Temple and Schur bounds for Cu₂Mn₂ as a butterfly

Sites 1, 2 are Cu²⁺ (s = 1/2); sites 3, 4 are Mn²⁺ (s = 5/2). H = Σ J Sᵢ·Sⱼ over 5 bonds (model values, cm⁻¹):
J = 12 on 1–2
J = 10 on 1–4, 2–4
J = 9 on 1–3
J = 8 on 2–3
Bound E(S), the lowest energy of total spin S, and find the ground state's spin.

Bounds are rounded outwards (lower ones down, upper ones up), and the squared elements w and the terms of Schur's sum are rounded up. Errors and differences come from the printed numbers.

With S(…) summing spins, H is H₀ = 12 S₁·S₂ + 9 S(1,2)·S(3,4) plus V = S₁·S₄ − S₂·S₃ + S₂·S₄. If S(1,2) and S(3,4) have spins a and b, H₀ has Kambe's levels ε = 1.5 a(a+1) − 4.5 b(b+1) + 4.5 S(S+1) − 9. Piece by piece,
  S₄·S(1,2) ≥ −1×(5/2 + 1) = −3.5
  −S₂·S₃ ≥ −(1/2)×(5/2) = −1.25
So V ≥ −3.5 − 1.25 = −4.75.

By Weyl, a sector's nth level is at least its nth ε − 4.75; ρ is this bound for n = 2. Its first Kambe state has ⟨H⟩ = η ≥ E, where each bond of V adds J × projection factors × the dot product of the groups it joins. V's squared elements w to other states follow from 6j symbols, and only nonzero ones are listed. Temple gives E ≥ η − Σw/(ρ − η) if η < ρ. The Schur complement gives E ≥ L if L < ρ and Σ w/(ε − 4.75 − L) ≤ η − L.

S = 4, 4 multiplets: (a, b) = (1, 5) at ε = −51, (0, 4) at −9, (1, 4) at −6, (1, 3) at 30.
  η = −51 + 1×(1/2)×(1/2)×(−6) − 1×(1/2)×(1/2)×(−6) + 1×(1/2)×(1/2)×(−6) = −52.5, and ρ = −13.75.
  To (0, 4) at −9: w = (1 − 1 − 1)²×55/144 < 0.38195
  To (1, 4) at −6: w = (1 + 1 + 1)²×11/36 = 2.75
  Temple: E ≥ −52.5 − 3.13195/38.75 ≥ −52.5809.
  Schur: L = −52.5756 works, as 0.38195/38.8256 + 2.75/41.8256 ≤ 0.009838 + 0.06575 = 0.075588 ≤ 0.0756.

S = 3, 4 multiplets: (a, b) = (1, 4) at ε = −42, (0, 3) at −9, (1, 3) at −6, (1, 2) at 21.
  η = −42 + 1×(1/2)×(1/2)×(−5) − 1×(1/2)×(1/2)×(−5) + 1×(1/2)×(1/2)×(−5) = −43.25, and ρ = −13.75.
  To (0, 3) at −9: w = (1 − 1 − 1)²×5/7 < 0.7143
  To (1, 3) at −6: w = (1 + 1 + 1)²×15/28 < 4.822
  Temple: E ≥ −43.25 − 5.5363/29.5 ≥ −43.4377.
  Schur: L = −43.4217 works, as 0.7143/29.6717 + 4.822/32.6717 ≤ 0.02408 + 0.14759 = 0.17167 ≤ 0.1717.

Diagonalization certifies −52.569391 ≤ E(4) ≤ −52.569390. Errors from that upper end, relative to η − E ≈ −52.5 + 52.56939 = 0.06939, with Schur and Ritz keeping the lowest Kambe states exactly:
  Weyl: ≥ −55.75 (4584%)
  Temple: ≥ −52.5809 (17%)
  1 state: ≥ −52.5756 (8.9%), ≤ −52.5 (100%)
  2 states: ≥ −52.5759 (9.4%), ≤ −52.5087 (87%)
  3 states: ≥ −52.569396 (<0.01%), ≤ −52.569315 (0.11%)
Schur's bound holds at every size, but need not rise with it.
Second-order perturbation theory, −52.5 − 0.38195/42 − 2.75/45 ≈ −52.57021, is too low by 1.2% of η − E.

For other spins Weyl gives E(2) ≥ −37.75 from (1, 3), E(1) ≥ −28.75 from (1, 2), E(0) ≥ −19.75 from (1, 1), and no less for the rest. So S = 4 is lowest, by between −43.4217 + 52.56939 = 9.14769 and −43.25 + 52.569391 = 9.319391 cm⁻¹.